Three spin-½ fermions in a triple well, in one dimension

Three spin-½ fermions (ħ = m = 1) move in the continuum on the whole line, in the potential v(x) = −6 exp(−(x + 3)²) − 6 exp(−x²) − 6.5 exp(−(x − 3)²). They have the softened dipolar repulsion w(r) = 1/(r² + 1)^(3/2). E is the lowest doublet, and E′ the lowest quartet.

Bounds, including those on v and orbital energies, are rounded outwards (lower ones down, upper ones up). Tabulated gaps come from the printed numbers.

Cutting the line at ±6 with Neumann conditions can only lower E, and v ≥ −0.001 outside. With one, two or three particles out there, their repulsion dropped and the rest bounded as below, the energy is at least −9.362 − 0.001 = −9.363, −4.895 − 2 × 0.001 = −4.897 or −3 × 0.001 = −0.003. So a lower bound for |x| < 6 holds on the whole line, up to −9.363.

Inside the cuts, orbitals 1 to 4 have energies of at least −4.895, −4.485, −4.455, −2.231. Dropping w gives E ≥ −2 × 4.895 − 4.485 = −14.275.

A preliminary trial state gives E ≤ −13.75. Bazley's inequality w ≥ P[P(w + c)⁻¹P]⁻¹P − c holds for any projection P and shift c > 0. If P keeps the orbital products with energy under the cutoff −13.75 + 3c, all others stay at or above −13.75, and a finite matrix gives the bound. Projected singly, the pairs in the orbitals (1,1,2), even or odd under exchange, would trade means for harmonic means:
pair | number | ⟨w⟩ | 1/⟨1/(w + 0.7)⟩ − 0.7
(1,1) even | 1 | 0.734 | 0.685
(1,2) odd | 1.5 | 0.028 − 0.001 ≈ 0.027 | 0.026
(1,2) even | 0.5 | 0.028 + 0.001 ≈ 0.029 | 0.027
First order is about −14.275 + 0.734 + 1.5 × 0.027 + 0.5 × 0.029 ≈ −13.486. The cutoff −11.65 keeps ten doublets and gives −13.754. The best trial state's main configurations in the first eight orbitals have these uncertified weights.
orbitals | energy | in that matrix's lowest state | in the best trial state
(1,2,3) | −4.895 − 4.485 − 4.455 = −13.835 | 0.4847 | 0.4661
(1,2,2) | −4.895 − 2 × 4.485 = −13.865 | 0.2723 | 0.2835
(1,3,3) | −4.895 − 2 × 4.455 = −13.805 | 0.2244 | 0.2345
(1,1,3) | −2 × 4.895 − 4.455 = −14.245 | 0.0107 | 0.0091
(1,1,2) | −2 × 4.895 − 4.485 = −14.275 | 0.0073 | 0.0060
(2,2,3) | −2 × 4.485 − 4.455 = −13.425 | 0.0004 | 0.0004
(2,3,3) | −4.485 − 2 × 4.455 = −13.395 | 0.0002 | 0.0002
all others | – | under 0.0005 | 0.0002

Rayleigh–Ritz with walls at ±6 gives upper bounds, and gaps are relative to w's effect, 0.524.
c | cutoff | Neumann states | lower | upper | gap | time
0.7 | −11.65 | 10 | −13.7535 | −13.7507 | 0.53% | 40 ms
1 | −10.75 | 31 | −13.75186 | −13.75112 | 0.14% | 50 ms
2 | −7.75 | 108 | −13.751371 | −13.751273 | 0.019% | 70 ms
3 | −4.75 | 275 | −13.751323 | −13.751297 | 0.0050% | 0.11 s
5 | 1.25 | 927 | −13.751312 | −13.751301 | 0.0021% | 0.61 s
So −13.751312 ≤ E ≤ −13.751301. Even without w, the enclosures of the orbital energies would leave a gap of 7.0×10⁻⁶. Removing particles in turn (the least spin is lowest, by Lieb–Mattis) leaves two particles in [−9.36119, −9.36118], costing 4.390111 to 4.390132, then one particle in [−4.89411, −4.89410], costing 4.46707 to 4.46709.

The same method encloses the other state.
state | bound without w (inside the cuts) | main orbitals and weight | lower | upper | minus E
lowest quartet | −13.835 | (1,2,3), over 99% | −13.748828 | −13.748811 | [0.002473, 0.002501]

Other repulsions give:
w | E | E′ − E
0.1/(r² + 1)^(3/2) | [−14.19430, −14.19425] | [0.36930, 0.36937]
0.25/(r² + 1)^(3/2) | [−14.07894, −14.07871] | [0.26650, 0.26675]
0.5/(r² + 1)^(3/2) | [−13.89292, −13.89221] | [0.10119, 0.10192]
1.5/(r² + 1)^(3/2) | [−13.70818, −13.70815] | [0.00129, 0.00134]